A two-dimensional donor in a lens-shaped cavity

Hard parabolas keep an electron to r + z < 4 and r − z < 4, with H = −½∇² − 1/r, in effective atomic units. Enclose E, the lowest level that is odd in y, in the continuum (y, z) plane.

Bounds are rounded outwards (lower ones down, upper ones up), as are the least and greatest ratios before they are added. Gaps come from the printed numbers.

The cavity runs from z = −2 to 2, so the free atom gives E ≥ −2/9. The disc of radius 2 about the nucleus fits inside, so a local-energy bound in it gives E ≤ 0.7608. The disc of radius 4 contains the cavity, so a local-energy bound in it gives E ≥ −0.1101.

With ξ = r + z, η = r − z and ψ = y f(ξ)g(η), r(H − ε)ψ/ψ = α(ξ) + β(η) − 1, where
  αf = −ξf″ − 1.5f′ − ½εξf,
  βg = −ηg″ − 1.5g′ − ½εηg.
For positive f and g that vanish at the wall, min α + min β ≥ 1 proves E ≥ ε, and max α + max β ≤ 1 proves E ≤ ε, since (H − ε)ψ/ψ then has one sign (Barta). Put ξ = 4t in f and η = 4t in g, with derivatives in t from now on. When a quotient's numerator and denominator are expanded in t^j(1 − t)^(n − j), it is a weighted mean of the ratios of their coefficients.

At ε = 0.198:
  αf = −0.25t f″ − 0.375f′ − 0.396t f, and a finite α needs f″(1) = −(3/2)f′(1),
  f = (1 − t)(68 − 23t − 8t² + 3t³) = 68 − 91t + 15t² + 11t³ − 3t⁴,
  α = (34.125 − 11.553t − 4.392t² + 3.168t³ − 1.188t⁴)/(68 − 23t − 8t² + 3t³),
  with ratios 34.125/68 ≈ 0.50184, 124.947/249 ≈ 0.50180, 165.699/331 ≈ 0.50060, 96.225/190 ≈ 0.50645, 20.16/40 ≈ 0.50400.
  βg = −0.25t g″ − 0.375g′ − 0.396t g, and a finite β needs g″(1) = −(3/2)g′(1),
  g = (1 − t)(68 − 23t − 8t² + 3t³) = 68 − 91t + 15t² + 11t³ − 3t⁴,
  β = (34.125 − 11.553t − 4.392t² + 3.168t³ − 1.188t⁴)/(68 − 23t − 8t² + 3t³),
  with ratios 34.125/68 ≈ 0.50184, 124.947/249 ≈ 0.50180, 165.699/331 ≈ 0.50060, 96.225/190 ≈ 0.50645, 20.16/40 ≈ 0.50400.
Since 0.5006 + 0.5006 > 1, E ≥ 0.198.

At ε = 0.205:
  αf = −0.25t f″ − 0.375f′ − 0.41t f,
  f = (1 − t)(61 − 20t − 8t² + 3t³) = 61 − 81t + 12t² + 11t³ − 3t⁴,
  α = (30.375 − 9.635t − 5.3t² + 3.28t³ − 1.23t⁴)/(61 − 20t − 8t² + 3t³),
  with ratios 30.375/61 ≈ 0.49795, 111.865/224 ≈ 0.49940, 148.045/298 ≈ 0.49680, 85.275/171 ≈ 0.49868, 17.49/36 ≈ 0.48583.
  βg = −0.25t g″ − 0.375g′ − 0.41t g,
  g = (1 − t)(61 − 20t − 8t² + 3t³) = 61 − 81t + 12t² + 11t³ − 3t⁴,
  β = (30.375 − 9.635t − 5.3t² + 3.28t³ − 1.23t⁴)/(61 − 20t − 8t² + 3t³),
  with ratios 30.375/61 ≈ 0.49795, 111.865/224 ≈ 0.49940, 148.045/298 ≈ 0.49680, 85.275/171 ≈ 0.49868, 17.49/36 ≈ 0.48583.
Since 0.4994 + 0.4994 < 1, E ≤ 0.205.

Polynomials fitted to flatten α and β do better, and are checked exactly. Numerical solutions guide the fits and each ε. The ranges are taken at ε ≈ E, and gaps are relative to the rise 0.424 above the free level. Degree 2 gave no enclosure.
degree | range of α | range of β | lower | upper | relative gap | seconds
3 | 0.060 | 0.060 | 0.16 | 0.31 | 0.35 | 0.2
4 | 0.0013 | 0.0013 | 0.2003 | 0.2027 | 0.0057 | 0.1
6 | 7.9e-6 | 7.9e-6 | 0.201479 | 0.201493 | 3.3e-5 | 0.1
8 | 2.1e-8 | 2.1e-8 | 0.201485827 | 0.201485864 | 8.7e-8 | 0.2
α and β approach the separation constants 0.5000 and 0.5000 (uncertified).

Varying the limit on r + z:
limit on r + z | lower | upper
2.8 | 0.49325 | 0.49326
3.6 | 0.27267 | 0.27268
4 | 0.20148 | 0.20149
5.6 | 0.04199 | 0.04200